Building the Kantorovich potential of four electrons on 9 sites of a square lattice

A finite lattice model has four electrons, at most one per site. The sites are A (1,0), B (0,1), C (1,1), D (2,1), E (3,1), F (4,1), G (0,2), H (1,2), J (1,3):

    A
  B C D E F
  G H
    J

The softened Coulomb pair energy 120/√(r² + 1) is rounded to w = 85, 69, 54, 49, 40, 38, 36, 32, 29, 28 at squared distances r² = 1, 2, 4, 5, 8, 9, 10, 13, 16, 17. The mean occupations are ρ = A 0.6, B 0.6, C 0.6, D 0.4, E 0.4, F 0.2, G 0.4, H 0.6, J 0.2. A plan is a mixture of configurations (lists of occupied sites) with these means, and V is the least mean repulsion of any plan. No quantum state with these occupations has less.

The pair energies are
   B  C  D  E  F  G  H  J
A 69 85 69 49 36 49 54 38
B    85 54 38 29 85 69 49
C       85 54 38 69 85 54
D          85 54 49 69 49
E             85 36 49 40
F                28 36 32
G                   85 69
H                      85

Given any potential u on the sites, call a configuration's repulsion minus its sum of u its net energy. If c is the lowest of the 126 net energies, averaging gives V ≥ c + Σ u_i ρ_i. Start from u = 0. The lowest configuration is AFGJ, so V ≥ c = 36 + 49 + 38 + 28 + 32 + 69 = 252.

If every lowest configuration has at most k electrons in a set S, but ρ(S) > k, raising u on S by δ gains δ(ρ(S) − k), until a fuller configuration ties. Each step scans many sets for an S with a large gain. It lists the configurations that are lowest, then one that ties with them soonest and its present net energy.
1. S = ABCDEGH has ρ = 3.6 but gets 2 from AFGJ. AEGJ has 3 there, at 281, so δ = 29. Now u = (29, 29, 29, 29, 29, 0, 29, 29, 0), c = 194, V ≥ 298.4.
2. S = ABCDGHJ has ρ = 3.4 but gets 3 from AEGJ, AFGJ. ADGJ has 4 there, at 323 − 29 − 29 − 29 = 236, so δ = 42. Now u = (71, 71, 71, 71, 29, 0, 71, 71, 42), c = 68, V ≥ 315.2.
3. S = C has ρ = 0.6 but gets none from ADGJ, AEGJ, AFGJ. ACFG has 1 there, at 305 − 71 − 71 − 71 = 92, so δ = 24. Now u = (71, 71, 95, 71, 29, 0, 71, 71, 42), c = 68, V ≥ 329.6.
4. S = CDH has ρ = 1.6 but gets at most 1 from ACFG, ADGJ, AEGJ, AFGJ. CDFG has 2 there, at 323 − 95 − 71 − 71 = 86, so δ = 18. Now u = (71, 71, 113, 89, 29, 0, 71, 89, 42), c = 50, V ≥ 340.4.
5. S = BEH has ρ = 1.6 but gets none from ACFG, ADGJ, CDFG. ABDJ has 1 there, at 328 − 71 − 71 − 89 − 42 = 55, so δ = 5. Now u = (71, 76, 113, 89, 34, 0, 71, 94, 42), c = 50, V ≥ 348.4.
6. S = CHJ has ρ = 1.4 but gets 1 from ABDJ, ACFG, ADGH, ADGJ, CDFG. BCEJ has 2 there, at 320 − 76 − 113 − 34 − 42 = 55, so δ = 5. Now u = (71, 76, 118, 89, 34, 0, 71, 99, 47), c = 45, V ≥ 350.4.
7. S = BCGH has ρ = 2.2 but gets at most 2 from ABDJ, ACFG, ADGH, ADGJ, BCEJ, CDFG. BCFH has 3 there, at 342 − 76 − 118 − 99 = 49, so δ = 4. Now u = (71, 80, 122, 89, 34, 0, 75, 103, 47), c = 37, V ≥ 351.2.
8. S = ABCDEH has ρ = 3.2 but gets at most 3 from ACFG, ADGH, BCEJ, BCFH, CDFG. ABEH has 4 there, at 328 − 71 − 80 − 34 − 103 = 40, so δ = 3. Now u = (74, 83, 125, 92, 37, 0, 75, 106, 47), c = 28, V ≥ 351.8.
9. S = ABCG has ρ = 2.2 but gets 2 from ABEH, ADGH, BCEJ, BCFH. ACEG has 3 there, at 342 − 74 − 125 − 37 − 75 = 31, so δ = 3. Now u = (77, 86, 128, 92, 37, 0, 78, 106, 47), c = 22, V ≥ 352.4.
10. S = ABCD has ρ = 2.2 but gets 2 from ABEH, ACEG, ACFG, ADGH, BCEJ, BCFH. ABDH has 3 there, at 384 − 77 − 86 − 92 − 106 = 23, so δ = 1. Now u = (78, 87, 129, 93, 37, 0, 78, 106, 47), c = 20, V ≥ 352.6.

The lowest configurations can now be mixed into ρ, and such a plan attains the bound:
probability | configuration | repulsion | sum of u
0.2 | ABDH | 69 + 69 + 54 + 54 + 69 + 69 = 384 | 364
0.2 | ACEG | 85 + 49 + 49 + 54 + 69 + 36 = 342 | 322
0.2 | ADGH | 69 + 49 + 54 + 49 + 69 + 85 = 375 | 355
0.2 | BCEJ | 85 + 38 + 49 + 54 + 54 + 40 = 320 | 300
0.2 | BCFH | 85 + 29 + 69 + 38 + 85 + 36 = 342 | 322
Hence V = 0.2·384 + 0.2·342 + 0.2·375 + 0.2·320 + 0.2·342 = 352.6, which is 87.8 below the mean field, Σ_{i<j} w_ij ρ_i ρ_j = 440.4. Relative to that 87.8, the gap was 115% initially, 43% after step 2, 4.8% after step 5, 0.91% after step 8 and 0.23% after step 9.

An error in the potential leaves the bound valid, at this price:
change | a lowest configuration | change in c | change in Σ u_i ρ_i | loss
u_A + 5 | ABDH | −5 | 3 | 2
u_A − 5 | BCDJ | 0 | −3 | 3
u_C + 5 | ACEG | −5 | 3 | 2
u_C − 5 | ABDH | 0 | −3 | 3
u_D + 5 | ABDH | −5 | 2 | 3
u_D − 5 | ABEH | 0 | −2 | 2
u_G + 5 | ACEG | −5 | 2 | 3
u_G − 5 | ABDH | 0 | −2 | 2